At which order in the interaction does each density-matrix bound fail? H₂PS⁺, (10e, 9o)

The model geometry is planar C2v, with these bond lengths in Å: P–S 1.87; each P–H 1.42. Angle: H1–P–H2 112°. H is the Coulomb Hamiltonian of 10 electrons in the 9 active orbitals of a ¹A₁ CASSCF/cc-pVDZ solution, with 11 inner orbitals (7 a₁, 2 b₁, 2 b₂) kept full. The orbitals listed are the canonical Hartree–Fock orbitals of this H. This finite model is defined by its integrals in double precision, and its lower bounds say nothing about the continuum.

Orbitals (C2v labels; main atomic weights):
1 (a₁): σ(P–S, P–H); P 3s 54%, H 1s 24%
2 (b₂): σ(P–H); P 3p 52%, H 1s 42%
3 (a₁): σ(P–S); S 3p 46%, P 3p 37%
4 (b₁): π(P–S); S 3p 53%, P 3p 45%
5 (b₂): S 3p
6 (b₁): π*(P–S); P 3p 52%, S 3p 46%
7 (a₁): σ*(P–S, P–H); P 3s 34%, H 1s 30%, S 3p 25%
8 (b₂): σ*(P–H); P 3p 44%, H 1s 36%, non-valence 12%
9 (a₁): σ*(P–S, P–H); P 3p 42%, H 1s 27%

The determinant Φ with occupations |222220000⟩ lies at −739.1110 hartree. E is H's lowest singlet eigenvalue, in millihartree (mEh) from there, and −E will be called the correlation energy. Now let F be Φ's Fock operator and H(λ) = F + λ(H − F), with integrals again in double precision. E(λ) is its lowest singlet eigenvalue minus ⟨Φ|H(λ)|Φ⟩. How do the lower bounds on E(λ)/λ² depend on λ?

Energy bounds are rounded outwards (lower ones down, upper ones up). The gaps and percentages that follow come from the printed numbers.

⟨H⟩ is linear in the one- and two-electron density matrices (the moments), so its minimum under conditions that every state obeys is a lower bound, here certified in interval arithmetic. The minimizing moments are called the optimum. With annihilators a, occupations n = a†a and their total N, ⟨B†B⟩ ≥ 0 for any linear combination B of monomials aa (D), a†a† (Q) or a†a (G). For aaa (T1) or a†aa (T2), the three-electron terms cancel in ⟨B†B + BB†⟩ ≥ 0. The moments are spin-invariant, and obey the sum rules ⟨X(N − 10)⟩ = ⟨XS_z⟩ = 0 for X = 1 or a†a.

The orbital energies are −1101, −851, −817, −669, −636, −199, 19, 88, 248 mEh. As λ → 0, E/λ² tends to the MP2 energy. In it, moving electrons i,j → a,b gives −c(x² + y² − xy)/Δ, with the repulsion integrals x = (i,a|j,b) and y = (i,b|j,a), the rise Δ in orbital energies, and c = 1, 2 or 4 orderings of the indices. The largest terms are:
4,4 → 6,6: (4,6|4,6) = 113, so −113²/940 = −13.6
3,4 → 6,7: (3,6|4,7) = 7 and (3,7|4,6) = 59, so −4×(7² + 59² − 7×59)/1306 = −9.5
4,5 → 6,8: (4,6|5,8) = 51 and (4,8|5,6) = 4, so −4×(51² + 4² − 51×4)/1194 = −8.1
3,4 → 6,9: (3,6|4,9) = 6 and (3,9|4,6) = 52, so −4×(6² + 52² − 6×52)/1535 = −6.3
3,5 → 7,8: (3,7|5,8) = 44 and (3,8|5,7) = 9, so −4×(44² + 9² − 44×9)/1560 = −4.2
1,2 → 7,8: (1,7|2,8) = −47 and (1,8|2,7) = −29, so −4×(47² + 29² − 47×29)/2059 = −3.3
1,4 → 6,7: (1,6|4,7) = −24 and (1,7|4,6) = −39, so −4×(24² + 39² − 24×39)/1590 = −2.9
From unrounded integrals, all terms add up to −76.14 (uncertified).

Bounds on E/λ², from above by the numerically exact full-CI state Ψ, with each gap as a share of that correlation energy. Pauli caps each spin orbital at one electron, and – was not solved. At λ = 2, the lowest state is no longer one that resembles Φ.
λ | weight of Φ | upper | D+Pauli | DQ | DG | DQG | DQG+T1 | DQG+T1+T2
1/32 | 0.99995 | −76.50 | −87595 (114403%) | −371 (385%) | −97.5 (27%) | −90.59 (18%) | −80.79 (5.6%) | –
1/16 | 0.99978 | −76.89 | −44578 (57876%) | −371 (383%) | −98.2 (28%) | −91.14 (19%) | −81.21 (5.6%) | –
1/8 | 0.9991 | −77.6986 | −23115 (29650%) | −370 (376%) | −99.5 (28%) | −92.31 (19%) | −82.08 (5.6%) | −77.7022 (0.0046%)
1/4 | 0.9963 | −79.4527 | −12386 (15489%) | −373 (369%) | −102.6 (29%) | −94.90 (19%) | −84.05 (5.8%) | −79.4703 (0.022%)
1/2 | 0.9834 | −83.6427 | −6929 (8184%) | −396 (373%) | −109.9 (31%) | −101.26 (21%) | −88.99 (6.4%) | −83.7393 (0.12%)
1 | 0.909 | −96.129 | −4051 (4114%) | −558 (480%) | −132.7 (38%) | −121.2 (26%) | −105.32 (9.6%) | −96.814 (0.71%)
2 | 0.000 | −192.49 | −2424 (1159%) | −1084 (463%) | −261.2 (36%) | −234.6 (22%) | −217.1 (13%) | −202.12 (5.0%)
−1/2 | 0.9880 | −71.5078 | −11187 (15544%) | −424 (493%) | −89.67 (25%) | −84.19 (18%) | −76.12 (6.4%) | −71.5660 (0.081%)
−1 | 0.953 | −69.338 | −6275 (8950%) | −814 (1074%) | −88.37 (27%) | −83.38 (20%) | −75.72 (9.2%) | −69.697 (0.52%)
seconds at λ = 1 | – | – | 0.07 | 0.08 | 0.1 | 0.2 | 0.4 | 3.4

If a gap in E goes as λᵖ, then doubling λ multiplies the gap in E/λ² by 2ᵖ⁻².
conditions | λ | p
D+Pauli | 1/32 to 1/16 | 2 + log₂(44501.11/87518.5) = 1.0
DQ | 1/32 to 1/16 | 2 + log₂(294.11/294.5) = 2.0
DG | 1/32 to 1/16 | 2 + log₂(21.31/21.0) = 2.0
DQG | 1/32 to 1/16 | 2 + log₂(14.25/14.09) = 2.0
DQG+T1 | 1/32 to 1/16 | 2 + log₂(4.32/4.29) = 2.0
DQG+T1+T2 | 1/8 to 1/4 | 2 + log₂(0.0176/0.0036) = 4.3
To judge by these couplings: D+Pauli fails already at first order; DQ, DG, DQG and DQG+T1 get the second-order (MP2) term wrong; DQG+T1+T2 has an error that falls much faster than λ².

An eigenvalue is the least value of a condition's mean square over B with coefficients of norm 1. These are uncertified, like the moments below (– if above −10⁻⁵).
λ | 1/8 | 1/4 | 1/2 | 1 | 2 | −1/2 | −1
G at the DQ optimum | −0.027 | −0.11 | −0.39 | −1.5 | −2.8 | −0.39 | −2.1
T1 at the DQG optimum | −0.00011 | −0.00048 | −0.0023 | −0.013 | −0.11 | −0.0013 | −0.0041
T2 at the DQG optimum | −0.00019 | −0.00080 | −0.0038 | −0.022 | −0.14 | −0.0022 | −0.0075

At λ = 1/4, the DQ optimum violates G, for example on orbitals 4 [π(P–S)], 5 [S 3p], 6 [π*(P–S)] and 8 [σ*(P–H)]. Take B₁ = a†₆↓a₄↓, B₂ = a†₄↑a₆↑ and B₃ = a†₅↓a₈↓.
rounded mean of | Ψ | DQ
B₁†B₁ = n₄↓(1−n₆↓) = n₄↓ − n₄↓n₆↓ | 0.9981 | 0.9953
B₂†B₂ = (1−n₄↑)n₆↑ = n₆↑ − n₄↑n₆↑ | 0.0017 | 0.0039
B₃†B₃ = (1−n₅↓)n₈↓ = n₈↓ − n₅↓n₈↓ | 0.0004 | 0.0037
B₁†B₂ = a†₄↓a₆↓a†₄↑a₆↑ = a†₄↑a†₄↓a₆↓a₆↑ | −0.0328 | −0.0708
B₁†B₃ = a†₄↓a₆↓a†₅↓a₈↓ = a†₄↓a†₅↓a₈↓a₆↓ | −0.0098 | −0.0687
B₂†B₃ = a†₆↑a₄↑a†₅↓a₈↓ = −a†₅↓a†₆↑a₈↓a₄↑ | 0.0006 | 0.0000
For B = B₁ + 5B₂ + 5B₃, the last column gives ⟨B†B⟩ = 0.9953 + 25×0.0039 + 25×0.0037 − 10×0.0708 − 10×0.0687 + 50×0.0000 = −0.2097, against 0.6546 in Ψ.

At λ = 1/4, the DQG optimum violates T1, for example on orbitals 2 [σ(P–H)], 3 [σ(P–S)], 5 [S 3p], 8 [σ*(P–H)] and 9 [σ*(P–S, P–H)]. Take B₁ = a₉↑a₅↑a₃↑ and B₂ = a₈↑a₅↑a₂↑ (braces are anticommutators).
rounded mean of | Ψ | DQG
{B₁†, B₁} = n₃↑n₅↑n₉↑ + (1−n₃↑)(1−n₅↑)(1−n₉↑) = 1 − n₃↑ − n₅↑ − n₉↑ + n₃↑n₅↑ + n₃↑n₉↑ + n₅↑n₉↑ | 0.00016 | −0.00003
{B₂†, B₂} = n₂↑n₅↑n₈↑ + (1−n₂↑)(1−n₅↑)(1−n₈↑) | 0.00010 | −0.00004
{B₁†, B₂} = [n₅↑ + (1−n₅↑)]a†₃↑a†₉↑a₈↑a₂↑ = a†₃↑a†₉↑a₈↑a₂↑ | −0.00006 | −0.00012
The last column's −0.00004 for B₂ is already impossible, and the cross term makes it worse. For B = B₁ + B₂, ⟨B†B + BB†⟩ = −0.00003 − 0.00004 − 2×0.00012 = −0.00031, against 0.00014 in Ψ.

At λ = 1/4, the DQG optimum violates T2, for example on orbitals 3 [σ(P–S)], 4 [π(P–S)], 6 [π*(P–S)] and 7, 9 [σ*(P–S, P–H)]. Take B₁ = a†₉↓a₆↓a₃↑ and B₂ = a†₉↓a₇↑a₄↓.
rounded mean of | Ψ | DQG
{B₁†, B₁} = n₃↑n₆↓(1−n₉↓) + (1−n₃↑)(1−n₆↓)n₉↓ = n₉↓ + n₃↑n₆↓ − n₃↑n₉↓ − n₆↓n₉↓ | 0.00162 | 0.00196
{B₂†, B₂} = n₄↓n₇↑(1−n₉↓) + (1−n₄↓)(1−n₇↑)n₉↓ | 0.00057 | 0.00008
{B₁†, B₂} = [(1−n₉↓) + n₉↓]a†₃↑a†₆↓a₇↑a₄↓ = a†₃↑a†₆↓a₇↑a₄↓ | −0.00058 | −0.00064
In the last column the cross term's size exceeds the Cauchy–Schwarz limit √(0.00196×0.00008) = 0.00040. For B = B₁ + 3B₂, ⟨B†B + BB†⟩ = 0.00196 + 9×0.00008 − 6×0.00064 = −0.00116, against 0.00327 in Ψ.

At λ = 2, the DQ optimum violates G, for example on orbitals 7, 9 [σ*(P–S, P–H)]. Take B₁ = a†₇↑a₉↑ and B₂ = a†₉↓a₇↓.
rounded mean of | Ψ | DQ
B₁†B₁ = (1−n₇↑)n₉↑ = n₉↑ − n₇↑n₉↑ | 0.120 | −0.182
B₂†B₂ = n₇↓(1−n₉↓) = n₇↓ − n₇↓n₉↓ | 0.163 | −0.190
B₁†B₂ = a†₉↑a₇↑a†₉↓a₇↓ = a†₉↑a†₉↓a₇↓a₇↑ | 0.024 | −0.463
The last column's −0.190 for B₂ is already impossible, and the cross term makes it worse. For B = B₁ + B₂, ⟨B†B⟩ = −0.182 − 0.190 − 2×0.463 = −1.298, against 0.331 in Ψ.

At λ = −1, the DG optimum violates Q, for example on orbitals 4 [π(P–S)] and 6 [π*(P–S)]. Take B₁ = a†₆↑a†₆↓ and B₂ = a†₄↑a†₄↓.
rounded mean of | Ψ | DG
B₁†B₁ = (1−n₆↑)(1−n₆↓) = 1 − n₆↑ − n₆↓ + n₆↑n₆↓ | 0.9692 | 0.9633
B₂†B₂ = (1−n₄↑)(1−n₄↓) = 1 − n₄↑ − n₄↓ + n₄↑n₄↓ | 0.0094 | 0.0094
B₁†B₂ = a₆↓a₆↑a†₄↑a†₄↓ = a†₄↑a†₄↓a₆↓a₆↑ | 0.0933 | 0.1039
In the last column the cross term's size exceeds the Cauchy–Schwarz limit √(0.9633×0.0094) = 0.0952. For B = B₁ − 8B₂, ⟨B†B⟩ = 0.9633 + 64×0.0094 − 16×0.1039 = −0.0975, against 0.0780 in Ψ.

The DQ gap is 13 times the DG gap with repulsion (λ = 1), and 39 times it with attraction (λ = −1).